Spin-polarized electrons in the n = 3 Landau level at ν = 4/5 with Coulomb repulsion: bounds in the thermodynamic limit

Spin-polarized electrons are restricted to the n = 3 Landau level of the infinite plane, at filling ν = 4/5. In units of the magnetic length ℓ and e²/ℓ, the potential's Fourier transform is 2πf(q)/q with f = 1, the level's form factor is F(q) exp(−q²/4) with F = 1 − (3/2) q² + (3/8) q⁴ − (1/48) q⁶, and a uniform background cancels the q = 0 term. Bound e, the least energy per particle of a translation-invariant state.

Bounds are rounded outwards (lower ones down, upper ones up). Gaps come from the printed numbers.

A full level has the exchange energy −X, with X = ½∫ f F² exp(−q²/2) dq ≈ 0.359839 (rounded up), and uniform Hartree–Fock has e₀ = −νX ≈ −0.28787. Fourier components b_G of the local filling add Σ b_G² U(G)/(2ν), where U is the direct minus the exchange potential. These periodic states (the crystals are triangular), averaged over translations, bound e from above. Each shows its first shells with |b_G| > 0.002, with U at the unrounded G, and r collects the other shells and the rounding.
Stripes of wave number 0.9, G ≈ 0.90, 1.80, 2.70: e₀ + (5/8)·[2·0.187²·(−0.439) + 2·0.151²·(−0.341) + 2·0.101²·(−0.310) + r] ≤ −0.322, with r ≈ −0.003.
Hole crystal, G ≈ 1.20, 2.09, 2.41: e₀ + (5/8)·[6·0.139²·(−0.346) + 6·0.067²·(−0.352) + 6·0.047²·(−0.329) + r] ≤ −0.322, with r ≈ −0.001.
Two-hole bubbles, G ≈ 0.85, 1.48, 1.70: e₀ + (5/8)·[6·0.137²·(−0.438) + 6·0.053²·(−0.308) + 6·0.027²·(−0.329) + r] ≤ −0.32778, with r ≈ −0.007904.
Three-hole bubbles, G ≈ 0.70, 1.20, 1.39: e₀ + (5/8)·[6·0.136²·(−0.339) + 6·0.050²·(−0.346) + 6·0.023²·(−0.311) + r] ≤ −0.321, with r ≈ −0.01.

The pair projector on relative angular momentum m has the Fourier transform 4π L_m(q²) exp(−q²/2), with Laguerre's L_m. A positive-definite interaction costs at least its Hartree energy less its self-energy, which for that projector is ν − (−1)^m per particle. Pairs with even m don't occur, so their energies can be changed freely, and the others can be lowered. So add any pair energies w_m with w_m ≤ 0 for odd m and P(q) = f F² + 2q Σ w_m L_m(q²) ≥ 0 for q ≥ 0. As hole pairs can't be negative, the number of pairs per particle at each odd m is also at least 2(2ν − 1)/ν = 3/2. Then e ≥ −X − (1/5) Σ_even w_m + (3/10) Σ_odd w_m.
With w₀, …, w₈ = −0.0674, 0, −0.0299, −0.0076, −0.0327, −0.0172, −0.0482, −0.0101, 0, Σ w_m L_m(x) = −0.2131 + 0.6593 x − 1.356 x²/2! + 1.6279 x³/3! − 1.1952 x⁴/4! + 0.5185 x⁵/5! − 0.1189 x⁶/6! + 0.0101 x⁷/7!, at x = q². An exact root count shows P ≥ 0, with local minima of 0.00016 at q ≈ 0.92, 0.00068 at q ≈ 2.02, 0.025 at q ≈ 3.13 and 0.92 at q ≈ 4.41. So e ≥ −0.359839 + (−1/5)·(−0.1782) + (3/10)·(−0.0349) ≥ −0.33467.

The table gives the best such bound, with w_m to six places, as more m are used, so its rows are separate certificates that can beat the more coarsely rounded working above. It also describes the dual optimum (uncertified): the rings where P = 0, which carry all its structure factor, and its pairs per particle in each channel, which would be 8/5 without correlations.
m ≤ | e ≥ | gap | first rings, q | pairs, m = 1, 3, … | time
0 | −0.35984 | 80% | – | – | 40 ms
2 | −0.35984 | 80% | – | – | 0.3 s
4 | −0.35984 | 80% | – | – | 80 ms
6 | −0.35984 | 80% | – | – | 90 ms
8 | −0.33462 | 17% | 0.92, 2.02, 3.14 | 1.62, 1.50, 1.50, 1.50 | 0.3 s
12 | −0.33202 | 11% | 0.97, 1.91, 2.82 | 1.58, 1.50, 1.50, 1.50 | 0.3 s
20 | −0.33198 | 11% | 0.97, 1.90, 2.78 | 1.58, 1.50, 1.50, 1.50 | 0.6 s
32 | −0.33197 | 10% | 0.97, 1.90, 2.76 | 1.58, 1.50, 1.50, 1.50 | 1 s
So −0.33197 ≤ e ≤ −0.32778, with the lower bound from the row m ≤ 32, whose own certificate isn't printed. Gaps are shares of e₀ − (−0.32778) = 0.03991, and include the trial state's error.

Other fillings, with m ≤ 20:
ν | e ≥ | e ≤ | best state tried
1/6 | −0.23887 | −0.21654 | two-electron bubbles
1/4 | −0.26231 | −0.24054 | two-electron bubbles
1/3 | −0.28152 | −0.25668 | three-electron bubbles
2/5 | −0.29274 | −0.26244 | three-electron bubbles
1/2 | −0.30745 | −0.27952 | stripes of wave number 0.85